Pairing of 105 active spin-½ fermions in momentum shells of a periodic cube: quasi-spin bounds

Above one frozen level, the model keeps five levels at ε = 0, 1, 2, 3, 4 (in model units), with room for 6, 12, 8, 6, 24 time-reversed pairs. Of the 105 spin-½ fermions, one in level 2 stays unpaired (seniority 1), and its fixed energy 1 is left out. With p_j pairs in level j, and S₊ = Σ S_j₊ creating a pair in any state,
H = 2 p₂ + 4 p₃ + 6 p₄ + 8 p₅ − G S₊S₋, G = 0.4.
Bound the lowest energy E in this sector.

Bounds are rounded outwards (lower ones down, upper ones up), and the terms that go into them to the safe side. Gaps come from the printed numbers, unless stated otherwise.

Blocking leaves Ω = 6, 11, 8, 6, 24 places for 52 pairs. The levels are quasi-spins 3, 11/2, 4, 3, 12, with S_j₊S_j₋ = p_j(Ω_j − p_j + 1). The Fermi sea p = (6, 11, 8, 6, 21) gives E ≤ 258 − 0.4·(6·1 + 11·1 + 8·1 + 6·1 + 21·4) = 212. The total quasi-spin is ≤ 55/2, so its Casimir gives S₊S₋ ≤ 52·4 = 208 and E ≥ 258 − 0.4·208 = 174.8. The state φ that attains 208 fills each level to 52/55, and has energy (52/55)·282 − 83.2 ≤ 183.42.

Hole pairs as bosons. The full levels have Σ 2ε_jΩ_j = 282, and S₊S₋ = S₋S₊ + 49. Since Ω_j − p_j ≥ S_j₋S_j₊/Ω_j, Cauchy–Schwarz shows that each of the 3 missing pairs takes away at most z, for any z > 8 with G Σ Ω_j/(z − 2ε_j) ≤ 1. At z = 27.499 that sum is 0.4·(6/27.499 + 11/25.499 + 8/23.499 + 6/21.499 + 24/19.499) < 1, so E ≥ 282 − 19.6 − 3·27.499 ≥ 179.90.

Schur complement. The state φ draws 52 of 55 places without replacement, so its energy variance is (52·3/54)·[1924/55 − (282/55)²] ≤ 25.113. Orthogonal to φ the quasi-spin is ≤ 53/2, so S₊S₋ ≤ 51·3 and H ≥ 258 − 0.4·153 = 196.8. With φ's energy rounded down, the lower root of (183.418 − E)(196.8 − E) = 25.113 gives E ≥ 181.74.

Two-level pieces. Write H as a sum of four pieces, each with one step of the spectrum and a share of G, so that E is at least the sum of their minima. With q pairs above level k, a piece is tridiagonal in q, for two quasi-spins that Perron–Frobenius makes maximal.
k | piece | quasi-spins | q | lowest ≥
1 | 2 q − 0.052 S₊S₋ | 3, 49/2 | 46 to 49 | 81.583
2 | 2 q − 0.1 S₊S₋ | 17/2, 19 | 35 to 38 | 50.664
3 | 2 q − 0.12 S₊S₋ | 25/2, 15 | 27 to 30 | 31.351
4 | 2 q − 0.128 S₊S₋ | 31/2, 12 | 21 to 24 | 18.347
Piece 1 has diagonal (82.12, 86.148, 90.384, 94.828) and off-diagonal −0.052·(√846, √960, √588). Shifted by −81.583, its pivots are 0.537, 0.305, 0.292, 7.8 > 0.
Piece 2 has diagonal (54.3, 58, 62.1, 66.6) and off-diagonal −0.1·(√1836, √2368, √1710). Shifted by −50.664, its pivots are 3.64, 2.29, 1.08, 0.096 > 0.
Piece 3 has diagonal (38.04, 40.16, 42.76, 45.84) and off-diagonal −0.12·(√2100, √2784, √2070). Shifted by −31.351, its pivots are 6.69, 4.29, 2.06, 0.020 > 0.
Summing all four, E ≥ 181.945.

Barta. No off-diagonal element of H is positive, so E is at least the least local energy Hψ/ψ of any ψ > 0. With the amplitude Π x_j^p_j on each placement of the 52 pairs, Hψ/ψ = Σ 2ε_j p_j − G[52 + (Σ p_j/x_j)(Σ (Ω_j − p_j) x_j)]. For x = 1, 0.9273, 0.8545, 0.7818, 0.7091, the five lowest of the 35 fillings p and the highest are
(6, 8, 8, 6, 24): 276 − 0.4·(52 + 65.50972·2.7819) ≥ 182.3034
(6, 11, 8, 6, 21): 258 − 0.4·(52 + 64.5142·2.1273) ≥ 182.3035
(3, 11, 8, 6, 24): 282 − 0.4·(52 + 65.744914·3) ≥ 182.3061
(6, 11, 8, 3, 24): 264 − 0.4·(52 + 64.90762·2.3454) ≥ 182.3062
(5, 9, 8, 6, 24): 278 − 0.4·(52 + 65.58812·2.8546) ≥ 182.3088
(4, 11, 8, 6, 23): 274 − 0.4·(52 + 65.33468·2.7091) ≥ 182.4007
So E ≥ 182.3034.

The projected BCS state (S₁₊ + 0.93 S₂₊ + 0.85 S₃₊ + 0.78 S₄₊ + 0.71 S₅₊)⁵²|blocked⟩/52! has a squared norm of about 5.78×10⁻⁶, the t⁵² coefficient of (1 + t)⁶ (1 + 0.8649 t)¹¹ (1 + 0.7225 t)⁸ (1 + 0.6084 t)⁶ (1 + 0.5041 t)²⁴. It has ⟨p⟩ ≈ 5.79, 10.6, 7.62, 5.66, 22.4 and, from unrounded values, Σ 2ε_j⟨p_j⟩ ≤ 264.5442 and ⟨S₊S₋⟩ ≥ 205.50741, so E ≤ 264.5442 − 0.4·205.50741 ≤ 182.3413. Barta's least and greatest local energies Hψ/ψ for a converged ψ > 0 (35 components, 10 ms) give 182.3408 ≤ E ≤ 182.3409, with ⟨p⟩ ≈ 5.79, 10.6, 7.62, 5.66, 22.4. That upper bound is a gain of 29.6591 on the sea, of which this projected state misses 0.0013%.

The column G = 0.4 gives the gap from each lower bound above to 182.3409, as a share of that gain. The other two use their own gains, and retuned, unrounded bounds.
method | G = 0.1 | G = 0.4 | G = 1.6 | time
Casimir | 124% | 25% | 5.9% | <1 ms
bosons | 16% | 8.2% | 6.8% | 0.1 s
Schur | 81% | 2.0% | 0.024% | <1 ms
two-level pieces | 14% | 1.3% | 0.084% | 0.1 s
Barta | 1.6% | 0.13% | 0.0075% | 40 ms